Testing the pair occupations of five fermion modes

Let pᵢ = ⟨nᵢ⟩ and pᵢⱼ = ⟨nᵢnⱼ⟩, in percent. Does any state, with any mixture of particle numbers, have these values?
  (a) p₁ = 70, p₂ = 75, p₃ = 45, p₄ = 25, p₅ = 65, p₁₂ = 50, p₁₃ = 30, p₁₄ = 25, p₁₅ = 45, p₂₃ = 25, p₂₄ = 15, p₂₅ = 40, p₃₄ = 15, p₃₅ = 20, p₄₅ = 25
  (b) p₁ = 55, p₂ = 60, p₃ = 60, p₄ = 25, p₅ = 50, p₁₂ = 15, p₁₃ = 25, p₁₄ = 10, p₁₅ = 15, p₂₃ = 45, p₂₄ = 20, p₂₅ = 30, p₃₄ = 10, p₃₅ = 30, p₄₅ = 10
  (c) p₁ = 30, p₂ = 54, p₃ = 40, p₄ = 40, p₅ = 54, p₁₂ = 20, p₁₃ = 0, p₁₄ = 0, p₁₅ = 30, p₂₃ = 20, p₂₄ = 20, p₂₅ = 34, p₃₄ = 40, p₃₅ = 10, p₄₅ = 10
  (d) p₁ = 45, p₂ = 55, p₃ = 45, p₄ = 55, p₅ = 55, p₁₂ = 15, p₁₃ = 15, p₁₄ = 15, p₁₅ = 15, p₂₃ = 25, p₂₄ = 40, p₂₅ = 25, p₃₄ = 25, p₃₅ = 45, p₄₅ = 25

(a) A two-body density matrix must obey the N-representability conditions D, G and Q. Their diagonal parts say that a pair's four outcomes have nonnegative probabilities, pᵢⱼ, pᵢ − pᵢⱼ, pⱼ − pᵢⱼ and 100 − pᵢ − pⱼ + pᵢⱼ:
modes | both | first only | second only | neither
1 2 | 50 | 20 | 25 | 5
1 3 | 30 | 40 | 15 | 15
1 4 | 25 | 45 | 0 | 30
1 5 | 45 | 25 | 20 | 10
2 3 | 25 | 50 | 20 | 5
2 4 | 15 | 60 | 10 | 15
2 5 | 40 | 35 | 25 | 0
3 4 | 15 | 30 | 10 | 45
3 5 | 20 | 25 | 45 | 10
4 5 | 25 | 0 | 40 | 35
For three modes, the unknown ⟨nᵢnⱼnₖ⟩ cancels between opposite outcomes. All three agree with probability 100 − pᵢ − pⱼ − pₖ + pᵢⱼ + pᵢₖ + pⱼₖ (the T1 condition), and i alone differs with pᵢ − pᵢⱼ − pᵢₖ + pⱼₖ (T2):
modes | agree | each alone differs
1 2 3 | 15 | 15, 30, 40
1 2 4 | 20 | 10, 35, 35
1 2 5 | 25 | 15, 30, 30
1 3 4 | 30 | 30, 25, 15
1 3 5 | 15 | 15, 40, 30
1 4 5 | 35 | 25, 20, 20
2 3 4 | 10 | 50, 20, 20
2 3 5 | 0 | 30, 40, 30
2 4 5 | 15 | 45, 25, 15
3 4 5 | 25 | 35, 5, 35

All pass. But X = n₁ + n₂ + n₃ − n₄ + n₅ − 2 is a whole number, so X(X − 1)/2 ≥ 0. As n² = n, its mean in percent would be
  300 − 2p₁ − 2p₂ − 2p₃ + 3p₄ − 2p₅ + p₁₂ + p₁₃ − p₁₄ + p₁₅ + p₂₃ − p₂₄ + p₂₅ − p₃₄ + p₃₅ − p₄₅ = 300 − 140 − 150 − 90 + 75 − 130 + 50 + 30 − 25 + 45 + 25 − 15 + 40 − 15 + 20 − 25 = −5,
so no state has these values.

(b) For pairs:
modes | both | first only | second only | neither
1 2 | 15 | 40 | 45 | 0
1 3 | 25 | 30 | 35 | 10
1 4 | 10 | 45 | 15 | 30
1 5 | 15 | 40 | 35 | 10
2 3 | 45 | 15 | 15 | 25
2 4 | 20 | 40 | 5 | 35
2 5 | 30 | 30 | 20 | 20
3 4 | 10 | 50 | 15 | 25
3 5 | 30 | 30 | 20 | 20
4 5 | 10 | 15 | 40 | 35
For triples:
modes | agree | each alone differs
1 2 3 | 10 | 60, 25, 5
1 2 4 | 5 | 50, 35, 10
1 2 5 | −5 | 55, 30, 20
1 3 4 | 5 | 30, 35, 30
1 3 5 | 5 | 45, 20, 30
1 4 5 | 5 | 40, 20, 35
2 3 4 | 30 | 5, 25, 40
2 3 5 | 35 | 15, 15, 35
2 4 5 | 25 | 20, 25, 30
3 4 5 | 15 | 30, 35, 20

The negative entry for modes 1, 2 and 5 rules them out. In another form, X = n₁ + n₂ + n₅ − 1 is a whole number, so X(X − 1)/2 ≥ 0. Its mean in percent would be
  100 − p₁ − p₂ − p₅ + p₁₂ + p₁₅ + p₂₅ = 100 − 55 − 60 − 50 + 15 + 15 + 30 = −5,
so no state has these values.

(c) For pairs:
modes | both | first only | second only | neither
1 2 | 20 | 10 | 34 | 36
1 3 | 0 | 30 | 40 | 30
1 4 | 0 | 30 | 40 | 30
1 5 | 30 | 0 | 24 | 46
2 3 | 20 | 34 | 20 | 26
2 4 | 20 | 34 | 20 | 26
2 5 | 34 | 20 | 20 | 26
3 4 | 40 | 0 | 0 | 60
3 5 | 10 | 30 | 44 | 16
4 5 | 10 | 30 | 44 | 16
For triples:
modes | agree | each alone differs
1 2 3 | 16 | 30, 14, 40
1 2 4 | 16 | 30, 14, 40
1 2 5 | 46 | 14, 30, 10
1 3 4 | 30 | 70, 0, 0
1 3 5 | 16 | 10, 60, 14
1 4 5 | 16 | 10, 60, 14
2 3 4 | 46 | 54, 0, 0
2 3 5 | 16 | 10, 44, 30
2 4 5 | 16 | 10, 44, 30
3 4 5 | 26 | 0, 0, 74

All pass, and a mixture of occupations has these values: 16% 00000, 10% 00110, 10% 00111, 14% 01001, 20% 01110, 10% 10001, 20% 11001.

(d) For pairs:
modes | both | first only | second only | neither
1 2 | 15 | 30 | 40 | 15
1 3 | 15 | 30 | 30 | 25
1 4 | 15 | 30 | 40 | 15
1 5 | 15 | 30 | 40 | 15
2 3 | 25 | 30 | 20 | 25
2 4 | 40 | 15 | 15 | 30
2 5 | 25 | 30 | 30 | 15
3 4 | 25 | 20 | 30 | 25
3 5 | 45 | 0 | 10 | 45
4 5 | 25 | 30 | 30 | 15
For triples:
modes | agree | each alone differs
1 2 3 | 10 | 40, 30, 20
1 2 4 | 15 | 55, 15, 15
1 2 5 | 0 | 40, 30, 30
1 3 4 | 10 | 40, 20, 30
1 3 5 | 30 | 60, 0, 10
1 4 5 | 0 | 40, 30, 30
2 3 4 | 35 | 15, 35, 15
2 3 5 | 40 | 50, 0, 10
2 4 5 | 25 | 15, 15, 45
3 4 5 | 40 | 0, 50, 10

All pass, and a mixture of occupations has these values: 10% 00001, 5% 00101, 15% 01010, 25% 01111, 15% 10010, 15% 10101, 15% 11000.